Barta's bound for the XXZ model on a 17-site fragment of the honeycomb lattice

For 17 spins 1/2, H = Σ (SᵢˣSⱼˣ + SᵢʸSⱼʸ + 0.5 SᵢᶻSⱼᶻ) over 19 bonds: 1–2, 1–3, 2–4, 3–6, 4–5, 4–7, 6–7, 6–8, 7–9, 8–11, 9–10, 9–12, 11–12, 11–13, 12–14, 13–16, 14–15, 14–17, 16–17. Bound the lowest energy E with total Sᶻ = 1/2, and the step from E to the lowest energy with Sᶻ = 3/2.

Bounds are rounded outwards (lower ones down, upper ones up) unless marked “about”, and the stars' minima are rounded down. Errors and the step's range come from the printed bounds.

Rotating the sublattice {1,4,6,9,11,14,16} by π about z (Marshall) makes every exchange element −1/2, so E ≥ min Hψ/ψ for any ψ > 0 on the 24,310 configurations with 8 spins down. If a counts antiparallel bonds, ψ = 1 has Hψ/ψ = 2.375 − 0.75a. As a is at most 18 and averages 19×2×8×9/(17×16) = 171/17, −11.125 ≤ E ≤ −5.169.

Take ψ = tᵃ with t = 1.25. Exchanging an antiparallel bond's spins adds −½t^(the change in a) to the diagonal energy. The worst configuration at each a:
a | configurations | down spins of the worst | Hψ/ψ
18 | 3 | {1,4,5,6,9,11,14,16} | −2.125 − ½(t⁻¹ + 7t⁻² + 5t⁻³ + 5t⁻⁴) ≥ −7.069
17 | 18 | {2,3,5,6,9,11,14,16} | −1.875 − ½(3 + 2t⁻¹ + 6t⁻² + 3t⁻³ + 3t⁻⁴) ≥ −7.478
16 | 83 | {1,4,6,7,10,11,14,16} | −1.625 − ½(t² + 2 + 3t⁻¹ + 7t⁻² + 3t⁻³) ≥ −7.615
15 | 282 | {1,4,7,8,10,11,14,16} | −1.375 − ½(t + 6 + 2t⁻¹ + 5t⁻² + t⁻³) ≥ −7.656
14 | 824 | {2,3,5,8,9,12,14,16} | −1.125 − ½(2t² + 4 + 5t⁻¹ + 3t⁻²) ≥ −7.648
13 | 1856 | {2,3,5,6,9,12,14,16} | −0.875 − ½(t⁴ + t + 7 + 2t⁻¹ + 2t⁻²) ≥ −7.661
12 | 2970 | {1,5,6,7,9,12,14,16} | −0.625 − ½(t⁴ + 2t² + t + 4 + 2t⁻¹ + 2t⁻²) ≥ −7.474
11 | 4125 | {1,3,5,9,11,12,15,16} | −0.375 − ½(t³ + 4t² + t + 3 + t⁻¹ + t⁻²) ≥ −7.322
10 | 4496 | {2,3,4,8,11,12,14,17} | −0.125 − ½(t⁴ + t³ + 3t² + t + 2 + t⁻¹ + t⁻²) ≥ −7.012
9 | 3925 | {1,3,5,9,11,12,13,15} | 0.125 − ½(2t³ + 5t² + 2) ≥ −6.735
8 | 2944 | {1,3,5,9,11,12,13,16} | 0.375 − ½(t⁴ + 2t³ + 4t² + 1) ≥ −6.424
7 | 1748 | {1,3,5,9…13} | 0.625 − ½(2t⁴ + 2t³ + 3t²) ≥ −6.114
6 | 752 | {1,2,3,9…13} | 0.875 − ½(2t⁴ + 3t³ + t²) ≥ −5.278
5 | 226 | {1,2,3,9,10,12,14,15} | 1.125 − ½(2t⁴ + 3t³) ≥ −4.247
4 | 46 | {4,5,7,9,10,12,14,15} | 1.375 − ½(2t⁴ + 2t³) ≥ −3.020
3 | 10 | {1,2,3,4,6,7,9,10} | 1.625 − ½(t⁴ + t³ + t²) ≥ −1.354
2 | 2 | {1…8} | 1.875 − ½(t⁴ + t³) ≥ −0.323
So E ≥ −7.661. Raising t worsens the row a = 13, and lowering it a = 15. Numerically, those values of a hold 23% and 14% of the true state's weight.

For comparison, a star of d bonds with Sᶻ = m has its lowest level at −Δ/4 − ½√((d+1)²/4 + (Δ² − 1)m²) if |m| ≤ (d − 1)/2, where Δ = 0.5 is the zz coupling. Its polarized states, at Δd/4, lie higher. H is the sum of the stars of 2 and 3 bonds around {1,4,6,9,11,14,16}, with the minima −0.125 − ½√(1.5² − 0.75×0.5²) and −0.125 − 4/4, so E ≥ −2×0.844 − 5×1.125 = −7.313.

The eigenvector certifies −6.60648 ≤ E ≤ −6.60647. Barta's and Rayleigh's bounds, each optimized, with parameters counted after symmetry and errors relative to that upper end:
  tᵃ (1 parameter): −7.659 (16%) and −6.349 (3.9%)
  a factor per bond and site (19 parameters, 0.2 s): −7.288 (10%) and −6.443 (2.5%)
  + pairs at distance 2 (34 parameters, 0.6 s): −7.029 (6.4%) and −6.548 (0.89%)
  + all pairs (72 parameters, 5 s): −6.842 (3.6%) and −6.591 (0.23%)
Rayleigh's best t is about 1.402, and at its unrounded value Barta's bound is about −8.9.

With 7 spins down, such functions give [−6.706, −6.426]. So by them alone the step lies between −6.706 + 6.591 = −0.115 and −6.426 + 6.842 = 0.416, which doesn't even show its sign. That sector's eigenvector certifies [−6.45793, −6.45792], and the two eigenvectors narrow the difference to [0.14854, 0.14856].